Magnetization steps of spins 3/2 on a truncated tetrahedron

All 12 sites have spin s = 3/2. H = Σ J Sᵢ·Sⱼ over 18 bonds:
J = 1 on the path 1–2–…–12, 1–11, 1–12, 2–4, 3–9, 5–7, 6–12, 8–10
Bound the lowest energy E(S) of each total spin. With M the total Sᶻ, which M are provably the ground state's in H − hM?

Bounds on E(S) are rounded outwards (lower ones down, upper ones up). Gaps, steps and percentages come from the printed numbers.

The polarized state has E(18) = 18×2.25 = 40.5. A magnon Σ uᵢS⁻ᵢ lowers this by ε if εuᵢ = Σⱼ J sⱼ(uᵢ − uⱼ). Here Σⱼ J sⱼ is 4.5 on every site, which leads to ε(ε − 3/2)³(ε − 9/2)²(ε − 6)³(ε − 15/2)³ = 0. The largest ε is 7.5 (3-fold). With each spin split into 2s spins 1/2, magnons are bosons whose hard cores and SᶻSᶻ repulsion (J > 0) only raise the energy, so E(18 − k) ≥ 40.5 − 7.5k, and ε is the saturation field. A mode with this ε has u = 1 on {1,3,10} and −1 on {2,9,11}, and 0 elsewhere.

For S = 2, split H − M into solvable pieces, whose minima add up to a lower bound. S(A) sums the spins on the sites A, and a ⊗ b → c gives the sizes of two spins and of their sum. M′ is a piece's own M:
  S₁·S₂ − M′ is least at 3/2 ⊗ 3/2 → 0: −3.75 − 1×0 = −3.75; likewise S₃·S₉, S₄·S₅, S₆·S₁₂, S₇·S₈ and S₁₀·S₁₁
  0.5 S(1,11,12)² is least at spin 1/2: 0.5×0.75 = 0.375; likewise S(2,3,4)², S(5,6,7)² and S(8,9,10)²
The pieces' fields total 1 on every site. Subtract the squares' s(s+1) terms, 22.5. The sum is −6×3.75 + 4×0.375 − 22.5 = −43.5, so at M = S, E(S) ≥ −43.5 + S.

A moment bound minimizes ⟨H⟩ requiring only ⟨O†O⟩ ≥ 0 for spin polynomials O of a given degree (at degree 3, scalars and vectors on connected sites), and that S² acts as S(S+1) in the moments used. From degree 2 it also uses two facts about a sector's lowest state: ⟨[H, Sᵢ·Sⱼ×Sₖ]⟩ = 0, and ⟨[O, [H, O]]⟩ ≥ 0 for O = Σ c Sᵢ·Sⱼ. At S = 2 the sizes are 5 (<0.1 s), 117 (0.1 s) and 417 (0.5 s) moments. Certified bounds on E(S), with the pieces retuned for each S:
S | multiplets | magnons ≥ | pieces ≥ | degree 1 ≥ | degree 2 ≥ | degree 3 ≥ | trial ≤
17 | 11 | 33.000 | 33.000 | 18.749 | 32.559 | 32.956 | 33.000
16 | 66 | 25.500 | 25.500 | 11.666 | 25.053 | 25.527 | 25.704
15 | 286 | 18.000 | 18.000 | 4.999 | 17.977 | 18.456 | 18.939
14 | 989 | 10.500 | 10.500 | −1.251 | 11.331 | 11.855 | 12.450
13 | 2871 | 3.000 | 4.000 | −7.084 | 5.114 | 5.675 | 6.374
12 | 7216 | −4.500 | −2.500 | −12.501 | −0.671 | −0.096 | 0.623
11 | 16,016 | −12.000 | −8.000 | −17.501 | −6.026 | −5.454 | −4.484
10 | 31,812 | −19.500 | −13.500 | −22.084 | −10.948 | −10.394 | −9.243
9 | 57,068 | −27.000 | −18.000 | −26.251 | −15.435 | −14.908 | −13.662
8 | 93,016 | −34.500 | −22.500 | −30.001 | −19.487 | −18.990 | −17.680
7 | 138,216 | −42.000 | −27.000 | −33.334 | −23.100 | −22.634 | −21.248
6 | 187,396 | −49.500 | −31.500 | −36.251 | −26.269 | −25.834 | −24.396
5 | 231,308 | −57.000 | −34.000 | −38.751 | −28.994 | −28.582 | −27.110
4 | 258,192 | −64.500 | −36.500 | −40.834 | −31.272 | −30.869 | −29.564
3 | 256,816 | −72.000 | −39.000 | −42.501 | −33.096 | −32.682 | −31.519
2 | 220,286 | −79.500 | −41.500 | −43.751 | −34.457 | −34.010 | −33.143
1 | 149,226 | −87.000 | −42.500 | −44.584 | −35.351 | −34.860 | −34.027
0 | 52,844 | −94.500 | −43.500 | −45.001 | −35.779 | −35.225 | −34.639

Relative to the spectrum's width, about 40.5 + 34.639 = 75.139, the worst gaps to the trial energies are 80% for magnons (at S = 0), 12% for pieces (at S = 0), 19% for degree 1 (at S = 17), 2.5% for degree 2 (at S = 5) and 2.0% for degree 3 (at S = 5).

M = S is lowest wherever its trial energy − hS is below the lower bound − hS′ of every other spin S′. That proves these steps below saturation:
  M = 16 between h = 25.704 − 18.456 = 7.248 and 33 − 25.704 = 7.296
  M = 17 between h = 33 − 25.527 = 7.473 and 40.5 − 33 = 7.5
The widest of these, at 8/9 of the full M, spans 0.64% of the saturation field. The table leaves M = 0, 1, 2, 3, 4, 5, 6, 7, 8, 9, 10, 11, 12, 13, 14 and 15 undecided.